The order of the low levels of Li₂He⁶⁺ (isosceles triangle with apex angle 45°, R = 1 bohr)

Two electrons move in the continuum around fixed nuclei: Li(1) and Li(2) are each a distance R from He, at an angle of 45°, where R = 1. In atomic units Ĥ = h₁ + h₂ + 1/r₁₂, with h = −∇²/2 − 3/r_Li(1) − 2/r_He − 3/r_Li(2). Energies omit the nuclear repulsion, 9/0.7654 + 2·6/1 ≈ 23.759. The point group is C2v, with Li(1) at (0, 0.38, −0.23), He at (0, 0, 0.69) and Li(2) at (0, −0.38, −0.23). Levels are numbered 1¹A₁, 2¹A₁, … in each sector. How much of their order can be proved?

Bounds are rounded outwards (lower ones down, upper ones up). Gaps come from the printed numbers.

The states of h below −2.65 are counted by the eigenvalues above 1 of its Birman–Schwinger kernel. Expanding that in 1518 Sturmians, with a bound on the rest, shows that eigenvalue number 14 is at most 0.947, so there are only 13: 6×a₁ + 3×b₂ + 3×b₁ + a₂. Gaussian orbitals |i⟩ approximate those, and 3×a₁ + 2×b₂ + 2×b₁ + a₂ more allow for correlation. Bounds on their residuals prove h ≥ Σ eᵢ|i⟩⟨i| − 2.65(1 − P), where P projects on all 21. These are the main ones used below, with their radius about the centre of charge, their mean inverse distance from each kind of centre (which shows where they sit) and their e:

orbital | √⟨r²⟩ | ⟨1/r_Li(1)⟩ | ⟨1/r_He⟩ | e
1a₁ | 0.578 | 2.33 | 1.16 | −11.481
1b₂ | 0.738 | 2.25 | 0.97 | −8.063
2a₁ | 0.876 | 1.19 | 2.29 | −7.092
1b₁ | 1.00 | 1.16 | 0.95 | −5.503
3a₁ | 1.4 | 1.00 | 0.74 | −4.537
4a₁ | 1.3 | 0.96 | 0.98 | −3.849
2b₂ | 1.4 | 0.92 | 0.97 | −3.820

Without repulsion a configuration has its bare energy, the sum of its e. A state with an electron outside P is only known to lie above −11.481 − 2.65 = −14.131, a ceiling on every bound from these orbitals. Bazley's projection restores part of the repulsion: by Cauchy–Schwarz, 1/r₁₂ is at least the operator that is (Q r₁₂ Q)⁻¹ on a set Q of configurations and 0 elsewhere, so that replacement lowers every level. Here Q holds all 441 products, and the true Ĥ in the same space gives upper bounds (9.9 s). Each gap is relative to the level's distance below the one-electron ion at −11.480.

level | leading configuration (uncertified) | its bare energy | lower | upper | gap
1¹A₁ | (1a₁)² 98% | −11.481 − 11.481 = −22.962 | −21.337 | −21.223 | 1.2%
1³B₂ | 1a₁ 1b₂ over 99% | −11.481 − 8.063 = −19.544 | −18.434 | −18.408 | 0.38%
1¹B₂ | 1a₁ 1b₂ 97% | −11.481 − 8.063 = −19.544 | −17.779 | −17.606 | 2.8%
1³A₁ | 1a₁ 2a₁ over 99% | −11.481 − 7.092 = −18.573 | −17.606 | −17.567 | 0.64%
2¹A₁ | 1a₁ 2a₁ 98% | −11.481 − 7.092 = −18.573 | −17.395 | −17.275 | 2.1%
1³B₁ | 1a₁ 1b₁ 99% | −11.481 − 5.503 = −16.984 | −16.006 | −15.982 | 0.53%
1¹B₁ | 1a₁ 1b₁ 97% | −11.481 − 5.503 = −16.984 | −15.843 | −15.778 | 1.5%
2³A₁ | 1a₁ 3a₁ 99% | −11.481 − 4.537 = −16.018 | −15.219 | −15.190 | 0.78%
3¹A₁ | 1a₁ 3a₁ 97% | −11.481 − 4.537 = −16.018 | −15.113 | −15.036 | 2.2%
4¹A₁ | (1b₂)² 75% | −8.063 − 8.063 = −16.126 | −14.806 | −14.708 | 3.0%
2¹B₂ | 1a₁ 2b₂ 82% | −11.481 − 3.820 = −15.301 | −14.561 | −14.520 | 1.3%
2³B₂ | 1a₁ 2b₂ 98% | −11.481 − 3.820 = −15.301 | −14.558 | −14.516 | 1.4%
3³A₁ | 1a₁ 4a₁ 98% | −11.481 − 3.849 = −15.330 | −14.527 | −14.467 | 2.0%
5¹A₁ | 1a₁ 4a₁ 76% | −11.481 − 3.849 = −15.330 | −14.450 | −14.337 | 4.0%
3³B₂ | 1b₂ 2a₁ 95% | −8.063 − 7.092 = −15.155 | −14.213 | −14.175 | 1.4%

The same calculation puts every other level at −14.132 or above, so exactly 8·1 + 7·3 = 29 states lie lower, counting each level's spin and spatial degeneracy. The proved order is 1¹A₁ < 1³B₂ < {1¹B₂, 1³A₁} < 2¹A₁ < 1³B₁ < 1¹B₁ < 2³A₁ < 3¹A₁ < 4¹A₁ < {2¹B₂, 2³B₂, 3³A₁} < 5¹A₁ < 3³B₂, with overlapping enclosures in braces. Repulsion puts 3¹A₁ below 4¹A₁, although 1a₁ 3a₁ starts 0.108 above (1b₂)².

Separate Temple–Lehmann bounds with correlated Gaussians narrow 1¹A₁ to [−21.2312815, −21.2312587], 1³B₂ to [−18.4100528, −18.4100128], 1¹B₂ to [−17.6217046, −17.6216240] and 2¹A₁ to [−17.29159, −17.29123]. That sharpens the order to 1¹A₁ < 1³B₂ < 1¹B₂ < 1³A₁ < 2¹A₁ < 1³B₁ < 1¹B₁ < 2³A₁ < 3¹A₁ < 4¹A₁ < {2¹B₂, 2³B₂, 3³A₁} < 5¹A₁ < 3³B₂.

Where one configuration makes up at least half of both a triplet and a singlet of the same symmetry, the best of these enclosures test Hund's rule. The means are those of the pure configuration in each spin:

configuration | levels | ⟨r₁₂⟩ | ⟨1/r₁₂⟩ | singlet − triplet | lower level
1a₁ 1b₂ | 1³B₂, 1¹B₂ | 0.990, 0.659 | 1.15, 2.06 | [0.7883082, 0.7884288] | triplet
1a₁ 2a₁ | 1³A₁, 2¹A₁ | 1.11, 0.955 | 1.02, 1.36 | [0.27541, 0.31477] | triplet
1a₁ 1b₁ | 1³B₁, 1¹B₁ | 1.13, 1.00 | 1.03, 1.29 | [0.139, 0.228] | triplet
1a₁ 3a₁ | 2³A₁, 3¹A₁ | 1.38, 1.33 | 0.850, 1.04 | [0.077, 0.183] | triplet
1a₁ 2b₂ | 2³B₂, 2¹B₂ | 1.47, 1.46 | 0.806, 0.894 | [−0.045, 0.038] | undecided
1a₁ 4a₁ | 3³A₁, 5¹A₁ | 1.35, 1.33 | 0.879, 0.976 | [0.017, 0.190] | triplet